First stop band for sound in a laminate of four layers

Longitudinal waves cross an infinite laminate of period 1, obeying −(p u′)′ = λ w u with λ = (2πν)². Its layers have thicknesses d = 0.6, 0.1, 0.2 and 0.1, moduli p = 4, 4, 2 and 2, and densities w = 5, 1.5, 8 and 1.5. Bound the frequencies ν₁ and ν₂ at the edges of the first gap.

Bounds are rounded outwards (lower ones down, upper ones up). Percentages come from the printed numbers, and those after “at least” are rounded down.

The edges are the two lowest antiperiodic eigenvalues λⱼ = 1/xⱼ, and by Hadamard's theorem the period's transfer matrix has (2 + tr T)/4 = Π(1 − λxⱼ). A layer with r = d/p, m = wd and φ² = λrm multiplies (u, pu′) by [[cos φ, r sin φ/φ], [−λm sin φ/φ, cos φ]]. The running product T is a power series with exact rational coefficients, shown here cut short and rounded:

through layer | r | m | T₁₁ | T₁₂ | T₂₁ | T₂₂
1 | 0.15 | 3 | 1 − 0.225λ + 0.0084375λ² | 0.15 − 0.01125λ | −3λ + 0.225λ² | 1 − 0.225λ + 0.0084375λ²
2 | 0.025 | 0.15 | 1 − 0.301875λ + 0.014532λ² | 0.175 − 0.017172λ | −3.15λ + 0.26447λ² | 1 − 0.249375λ + 0.010562λ²
3 | 0.1 | 1.6 | 1 − 0.696875λ + 0.074595λ² | 0.275 − 0.058776λ | −4.75λ + 1.0421λ² | 1 − 0.609375λ + 0.066520λ²
4 | 0.05 | 0.15 | 1 − 0.938125λ + 0.12961λ² | 0.325 − 0.090339λ | −4.9λ + 1.1647λ² | 1 − 0.654375λ + 0.077675λ²

The full, unrounded product has
(2 + tr T)/4 ≈ 1 − 0.398125 λ + 0.05182249 λ² − 0.002662639 λ³ + 7.255529×10⁻⁵ λ⁴ − 1.221647×10⁻⁶ λ⁵ + …

The xⱼ are the Green's operator's eigenvalues, all positive, and Newton's identities give its traces sₙ = Σ xⱼⁿ:
s₁ = Σr Σm/4 = 0.325×4.9/4 = 0.398125
s₂ ≈ 0.398125 s₁ − 0.05182249 × 2 ≈ 0.05485854
s₃ ≈ 0.398125 s₂ − 0.05182249 s₁ + 0.002662639 × 3 ≈ 0.009196644
s₄ ≈ 0.398125 s₃ − 0.05182249 s₂ + 0.002662639 s₁ − 7.255529×10⁻⁵ × 4 ≈ 0.001588350
s₅ ≈ 0.398125 s₄ − 0.05182249 s₃ + 0.002662639 s₂ − 7.255529×10⁻⁵ s₁ + 1.221647×10⁻⁶ × 5 ≈ 0.0002790595

Since x₁ ≤ s₁, ν₁ ≥ 0.252 (Lyapunov, Krein). The ratio sₙ/sₙ₋₁ bounds x₁ from below, being a weighted mean of the xⱼ. Likewise the roots of (s₃ − xs₂)(s₅ − xs₄) = (s₄ − xs₃)² are Ritz values, and bound x₁ and x₂ from below. From these s₂ to s₅, x² − 0.274345x + 0.0170384 ≈ 0, so x₁ ≥ 0.17933 and x₂ ≥ 0.0950. Each leaves less of s₅ for the other: x₁⁵ + x₂⁵ ≤ s₅, with x₂ ≤ x₁, gives x₁ ≤ 0.19351 and x₂ ≤ 0.157. The exact traces confirm all four. Without rounding, in terms of ν = 1/(2π√x), and ending at other traces, against a true gap of about 0.059655 (uncertified, from the roots of 2 + tr T):

last trace | ν₁ | ν₂ | share of the gap proved
1 | ≥ 0.252 | ≥ 0.356 | none
2 | [0.328, 0.429] | ≥ 0.391 | none
3 | [0.347, 0.389] | ≥ 0.391 | 3.35%
4 | [0.356, 0.383] | [0.395, 1.059] | 20.1%
5 | [0.361, 0.376] | [0.402, 0.517] | 43.6%
6 | [0.3668, 0.3698] | [0.418, 0.439] | 80.8%
7 | [0.36797, 0.36830] | [0.4260, 0.4292] | 96.7%
8 | [0.368100, 0.368134] | [0.42752, 0.42796] | 99.5%
9 | [0.3681134, 0.3681170] | [0.427735, 0.427797] | 99.9%

Nine traces take 22 ms and forbid 0.3681170 < ν < 0.427735, a band 15% as wide as its central frequency. By their upper bounds, the two edges supply at least 46% and 34% of s₁, and 71% and 28% of s₃. The travel time is Σ√(rm) ≈ 0.671 + 0.0612 + 0.400 + 0.0866, so Bragg's condition gives ν ≈ 0.410, inside the gap.